Partition function of an Ising spin glass on a bipyramid over an 11-gon

Spins σ = ±1 on sites a to m have H = −ΣJσσ′ over 33 bonds.
J = 1: ab, ad, af, ag, ah, aj, ef, em, hi, ij, im, jm, kl, km, lm
J = −1: ac, ae, ai, ak, al, bc, bl, bm, cd, cm, de, dm, fg, fm, gh, gm, hm, jk
Bound ln Z at kT = 3.

Bounds are rounded outwards (lower ones down, upper ones up), and the gaps between them come from the printed numbers.

As a trial state, keep only the tree ad, af, ah, al, bl, cd, de, gm, ij, im, kl, lm. Correlations multiply along it, with t = tanh(1/3) = 0.3215, so the other bonds' J⟨σσ⟩ are: ab via l, t²; ac via d, t²; ae via d, t²; ag via lm, t³; ai via lm, t³; aj via lmi, −t⁴; ak via l, t²; bc via lad, t⁴; bm via l, t²; cm via dal, −t⁴; dm via al, t³; ef via da, −t³; em via dal, t⁴; fg via alm, −t⁴; fm via al, t³; gh via mla, −t⁴; hi via alm, −t⁴; hm via al, t³; jk via iml, −t⁴; jm via i, t²; km via l, t². Gibbs–Bogoliubov adds (7t² + 4t³ − 4t⁴)/T to 13 ln 2 + 12 ln cosh(1/3), so ln Z ≥ 9.936. Retuning the tree's correlations gives 10.439, with al moving most, to −0.90.

If a random tree contains each bond with probability ρ, then H is the mean of tree models with couplings J/ρ, and convexity bounds ln Z from above. With the three trees
ad, ae, af, ah, aj, al, bc, cm, fg, hi, jk, km
ab, af, bm, cd, de, ef, gm, hm, ij, im, kl, lm
ac, ag, ai, ak, bl, bm, dm, em, fg, fm, gh, jm
equally likely, ln Z ≤ 13 ln 2 + 10 ln cosh(1) + 2 ln cosh(1/2) ≤ 13.589. Over all 10,759,331 spanning trees, ρ is the effective resistance: about 0.33 on ab, ac, ad, ae, af, ag, ah, ai, aj, ak, al, bm, cm, dm, em, fm, gm, hm, im, jm, km, lm; 418/989 on bc, bl, cd, de, ef, fg, gh, hi, ij, jk, kl. The unrounded values give 13.504.

Any n sites can hold Σρ ≤ n − 1, and within that limit the best ρ evens out |J|/ρ. The densest part is the whole graph, with Σ|J| = 33 for twelve tree bonds. So ln Z ≤ 13 ln 2 + 12 ln cosh(11/12) ≤ 13.473, whatever the signs.

Splitting Z by the relative signs of some spins merges them into one, which feels the sum of their fields. Each line bounds one branch's ln Z with its own best ρ, after any constant ΣJσσ′/T among the merged spins.
a = m: field −2c + 2j; 12 ln 2 + 2 ln cosh(2/3) + 3 ln cosh(4/9) + 6 ln cosh(7/18) ≤ 9.4625
a = −m: field 2b + 2d − 2e + 2f + 2g + 2h − 2i − 2k − 2l; 12 ln 2 + 6 ln cosh(17/18) + 3 ln cosh(8/9) + 2 ln cosh(2/3) ≤ 12.1413
a = m = f: field −2c + e − g + 2j; 11 ln 2 + 2 ln cosh(2/3) + 2 ln cosh(1/2) + 6 ln cosh(4/9) ≤ 8.8539
a = m = −f: field −2c − e + g + 2j; 11 ln 2 + 2 ln cosh(2/3) + 2 ln cosh(1/2) + 6 ln cosh(4/9) ≤ 8.8539
a = −m = f: field 2b + 2d − e + g + 2h − 2i − 2k − 2l; 2/3 + 11 ln 2 + 3 ln cosh(8/9) + 2 ln cosh(5/6) + 5 ln cosh(2/3) ≤ 11.0108
a = −m = −f: field 2b + 2d − 3e + 3g + 2h − 2i − 2k − 2l; −2/3 + 11 ln 2 + 5 ln cosh(1) + 3 ln cosh(8/9) + 2 ln cosh(2/3) ≤ 10.5976
The table sums Z over these branches and those of further splits, giving each its own retuned tree for the lower bound. The spins are picked greedily for the upper bound, in an untimed search. Gaps are relative to ln Z − 13 ln 2, which by enumeration is 1.933.
spins merged | ln Z ≥ | ln Z ≤ | gap | time
am | 10.715 | 12.208 | 77% | 0.09 s
amf | 10.758 | 11.649 | 46% | 0.2 s
amfh | 10.821 | 11.238 | 22% | 0.3 s
amfhj | 10.864 | 11.110 | 13% | 0.6 s
amfhjl | 10.887 | 11.048 | 8.3% | 0.9 s
amfhjlc | 10.921 | 10.984 | 3.3% | 1 s
amfhjlcd | 10.943 | 10.944 | 0.052% | 0.3 s

Of 22 rings of 3 bonds, 12 are frustrated; of 77 rings of 4 bonds, 26 are frustrated. Enumeration gives the levels −19 (×26), −15 (×72), −13 (×14), −11 (×282), … and ln Z = 10.944. Bethe's choice ρ = 1 gives 10.811, which the bounds already show to be too low. At other temperatures, without branching, ln Z is bounded as follows.
T | tree ≥ | exact | reweighted ≤
12 | 9.05 | 9.13 | 9.33
6 | 9.22 | 9.48 | 10.23
3/2 | 15.73 | 16.17 | 23.00
3/4 | 28.12 | 28.61 | 44.71